Local energies for the spin-1 XXZ model on a square

The bonds ⟨ij⟩ are 1–2, 1–4, 2–3, 3–4. H = Σ J [SᵢˣSⱼˣ + SᵢʸSⱼʸ + Δ SᵢᶻSⱼᶻ], in the sector whose total Sᶻ is N below its maximum. Enclose the lowest eigenvalue E₀ for
  N = 4; J = 2; Δ = 1/2

Bounds are rounded outwards (lower ones down, upper ones up). Percentages come from the rounded numbers as printed.

Turn sites 1 and 3 by π about z, which reverses the sign of the transverse terms (Marshall). Label each site by its number m of steps down from Sᶻ = 1, and write each coefficient as ψ times the root of the product of the binomial coefficients C(2, m). No off-diagonal element is positive, so by Perron–Frobenius some ground state is nonnegative and has every symmetry. Up to the site permutations (1 2 3 4) and (1 3), and flipping all spins, the amplitudes (with their weights) are ψ₁ on 2200 (4), ψ₂ on 2110 (32), ψ₃ on 2101 (16), ψ₄ on 2020 (2), ψ₅ on 1111 (16). The weight w counts the configurations that share an amplitude, times that product. H is symmetric for the squared norm Σ wψ², and ⟨H⟩ = Σ wψ(Hψ)/Σ wψ². On the amplitudes, H acts as
  (Hψ)₁ = −8ψ₂
  (Hψ)₂ = −ψ₁ − ψ₂ − 4ψ₃ − ψ₄ − 4ψ₅
  (Hψ)₃ = −8ψ₂
  (Hψ)₄ = −16ψ₂ − 4ψ₄
  (Hψ)₅ = −8ψ₂
The row sums are −8, −11, −8, −20, −8, so E₀ ≥ −20 (Gershgorin).

For any positive ψ, the lowest level is a weighted average of the entry-by-entry ratios Hψ/ψ, as the overlap of ψ with that nonnegative ground state shows. So the least ratio is a lower bound (Barta), while ⟨H⟩ is an upper bound. ψ = (1, 1, 1, 2, 1) gives Hψ = (−8, −12, −8, −24, −8), with ratios −8, −12, −8, −12, −8. The least gives E₀ ≥ −12, and ⟨H⟩ = (−32 − 384 − 128 − 96 − 128)/(4 + 32 + 16 + 8 + 16) = −192/19 ≤ −10.1052.

ψ = (3, 4, 3, 10, 3) gives Hψ = (−32, −41, −32, −104, −32), with ratios of about −10.67, −10.25, −10.67, −10.4, −10.67. The least gives E₀ ≥ −32/3 ≥ −10.6667, and ⟨H⟩ = (−384 − 5248 − 1536 − 2080 − 1536)/(36 + 512 + 144 + 200 + 144) = −2696/259 ≤ −10.4092.

ψ = (20, 26, 20, 65, 20) gives Hψ = (−208, −271, −208, −676, −208), with ratios of about −10.4, −10.42, −10.4, −10.4, −10.4. The least gives E₀ ≥ −271/26 ≥ −10.4231, and ⟨H⟩ = (−16640 − 225472 − 66560 − 87880 − 66560)/(1600 + 21632 + 6400 + 8450 + 6400) ≤ −10.4112.

Hence −10.4231 ≤ E₀ ≤ −10.4112, a gap of 0.19% of the trial energy's depth below the best unsymmetrized configuration (at −4). Numerically (uncertified) E₀ ≈ −10.41123, so the lower bound has over 99% of the slack.